The 5gπ level of BBe⁸⁺ at R = 8 bohr

An electron in ℝ³ has H = −½Δ − 5/r_A − 4/r_B in atomic units, with A and B fixed 8 apart. In ξ = (r_A+r_B)/8 and η = (r_B−r_A)/8, 5gπ has axial angular momentum m = 1, no node in ξ and 3 nodes in η. We enclose the 5gπ eigenvalue E.

Bounds are rounded outwards (lower ones down, upper ones up). Gaps and percentages come from the printed numbers, unless stated otherwise.

At R = 0 the level is the 5g state of charge 9, at −81/50. 2pπ, 3dπ, 4fπ and 5gπ never cross, so at large R they end at −25/8 (n = 2 on A), −2 (n = 2 on B), −25/18 (n = 3 on A) and −8/9 (n = 3 on B), 5gπ with parabolic numbers n₁ = 0, n₂ = 1. The multipole series −8/9 − 5/R − 45/(8R²) + 45/(16R³) estimates −1.596, without proof.

With E = −(1/32)p², 2r_Ar_B(H−E) splits into
X = −∂(ξ²−1)∂ + 1/(ξ²−1) + p²(ξ²−1) − 72ξ on ξ > 1 and Y = −∂(1−η²)∂ + 1/(1−η²) + p²(1−η²) − 8η on |η| < 1.
Let α be X's lowest eigenvalue, and β Y's fourth. Both grow with p, and they cancel at the p of 5gπ. So any p and λ with α ≥ λ ≥ −β prove E ≥ −(1/32)p², and the reverse inequalities prove the reverse.

For a lower bound take p = 7.27 and λ = −52.1, and put ν = 72/2p = 3600/727 and x = 14.54(ξ−1). Expand in Laguerre functions, f = √x e^(−x/2) Σ cₖLₖ⁽¹⁾(x), whose squared norms go as the binomials C(k+1,1). X is the diagonal 29.08(k+1) − ν(ν−1) − 72, plus D†D with D = x d/dx + x/2 − 2873/727, minus 7.27/(x+29.08). D†D is a sum of squares that link neighbouring k. The last term is −1/4 plus more squares, since f²x/(x+29.08) is the minimum of (f−d)² + xd²/29.08 over a second series d with coefficients dₖ. Dropping the squares that reach k ≥ 2 can only lower X + 52.1. It leaves a diagonal tail ≥ 47.5 and this form, exact in the proof and rounded here:
−10.64c₀² + 36.88c₁² + (3.452c₀ + 2c₁)² + 0.25(c₀ − d₀)² + 0.5(c₁ − d₁)² + 0.01719(d₀ − d₁)².
Gaussian elimination, here and below on the exact form, gives the pivots 0.267 (d₀), 1.29 (c₀), 0.516 (d₁), 4.17 (c₁). Each negative one counts an eigenvalue under λ, and with no negative pivot, α ≥ −52.1.

On series Σ (2l+1)uₗPₗ⁽¹⁾(η) of associated Legendre functions, Y − 52.1 has the form Σ C(l+1,2)[(2l+1)(l²+l−60.1)uₗ² + 8(l+2)(uₗ−uₗ₊₁)² + 52.8529(l+2)(l+3)(uₗ−uₗ₊₂)²/(2l+3)]. Dropping the squares that reach l ≥ 10 leaves a tail ≥ 49.9 and this symmetric 9×9 band matrix:
l | diagonal | to l+1 | to l+2 | pivot
1 | −23.45 | −24 | −126.8 | −23.5
2 | −238.5 | −96 | −453.0 | −214
3 | −500.3 | −240 | −1057 | 191
4 | −418.0 | −480 | −2018 | 33.4
5 | 825.7 | −840 | −3415 | −150357
6 | 4588 | −1344 | −5328 | 2009
7 | 12888 | −2016 | −7835 | 11530
8 | 17506 | −2880 | – | 2845
9 | 36279 | – | – | 30457
With 3 negative pivots, β ≥ 52.1 and E ≥ −(1/32)(7.27)² ≥ −1.652.

For an upper bound keep every square, but set the coefficients with k ≥ 2 or l ≥ 10 to zero, which can only raise α and β. At p = 7.2, λ = −52 and ν = 5, X + 52 gives
−11.45c₀² + 34.7c₁² + (3.5c₀ + 2c₁)² + 2(2.5c₁)² + 0.25(c₀ − d₀)² + 0.5(c₁ − d₁)² + 0.01736(d₀ − d₁)² + 0.05208d₁²,
which is about −2.5 at (d₀, c₀, d₁, c₁) = (4, 6, −1, −1), so α < −52. Y − 52 gives Σ C(l+1,2)[(2l+1)(l²+l−60)uₗ² + 8(l+2)(uₗ−uₗ₊₁)² + 51.84(l+2)(l+3)(uₗ−uₗ₊₂)²/(2l+3)]:
l | diagonal | to l+1 | to l+2 | pivot
1 | −25.58 | −24 | −124.4 | −25.6
2 | −245.7 | −96 | −444.3 | −223
3 | −518.8 | −240 | −1037 | 88.2
4 | −456.3 | −480 | −1979 | −469
5 | 756.5 | −840 | −3350 | 19173
6 | 4475 | −1344 | −5225 | 853
7 | 12714 | −2016 | −7685 | 10135
8 | 28270 | −2880 | – | −7260
9 | 54838 | – | – | 49386
With 4 negative pivots, β < 52 and E < −1.620.

Keeping N Laguerre and L Legendre terms, and tuning p, gives these bounds on E. The spreads are the distances between the two bounds on α, and on β, at the true p.
N | L | α spread | β spread | lower | upper | gap/(−E) | time
0 | 0 | – | – | −7.80 | none | – | 6 ms
2 | 5 | 0.3 | 20 | −2.18 | −1.51 | 41% | 7 ms
2 | 7 | 0.3 | 4 | −1.77 | −1.61 | 9.8% | 8 ms
2 | 9 | 0.3 | 0.3 | −1.644 | −1.626 | 1.1% | 8 ms
3 | 11 | 0.001 | 0.005 | −1.62805 | −1.62785 | 0.012% | 8 ms
4 | 13 | 4×10⁻⁷ | 5×10⁻⁵ | −1.6278727 | −1.6278711 | 9.8×10⁻⁵% | 9 ms
4 | 15 | 4×10⁻⁷ | 2×10⁻⁷ | −1.627871266 | −1.627871246 | 1.2×10⁻⁶% | 9 ms
The first row, with no squares, solves 4p + 36/p − 1296/p² = 60.25. With long cuts but one whole group of squares omitted, the bound is −5.90 without p²(1−η²) (262% too low), −2.04 without 8(1−η) (25% too low), −1.91 without D†D (17% too low) and −1.62847 without the differences of the dₖ (0.037% too low). The estimate −1.596 was 2.0% too high.

Uncertified, the eigenfunctions of X and Y for 5gπ have ⟨ξ⟩ = 1.182, ⟨ξ²⟩ = 1.413, ⟨η⟩ = −0.434 and ⟨η²⟩ = 0.358. So ⟨1/r_A⟩ = (1/4)(1.182 − 0.434)/(1.413 − 0.358) = 0.177, ⟨1/r_B⟩ = (1/4)(1.182 + 0.434)/(1.413 − 0.358) = 0.383. Their unrounded values give ⟨−½Δ⟩ = 0.790 and, by the virial theorem, dE/dR = 0.10.

Changing B's charge at R = 8, cuts that reach a gap of 0.01% before rounding give:
Z_B | p | N | L | E
0 | 4.0 | 4 | 12 | [−0.50002, −0.49999]
1 | 4.8 | 4 | 12 | [−0.72728, −0.72725]
2 | 5.9 | 3 | 12 | [−1.0754, −1.0753]
3 | 6.5 | 3 | 12 | [−1.3241, −1.3240]
4 | 7.2 | 3 | 12 | [−1.6280, −1.6278]
5 | 8.2 | 3 | 6 | [−2.0777, −2.0776]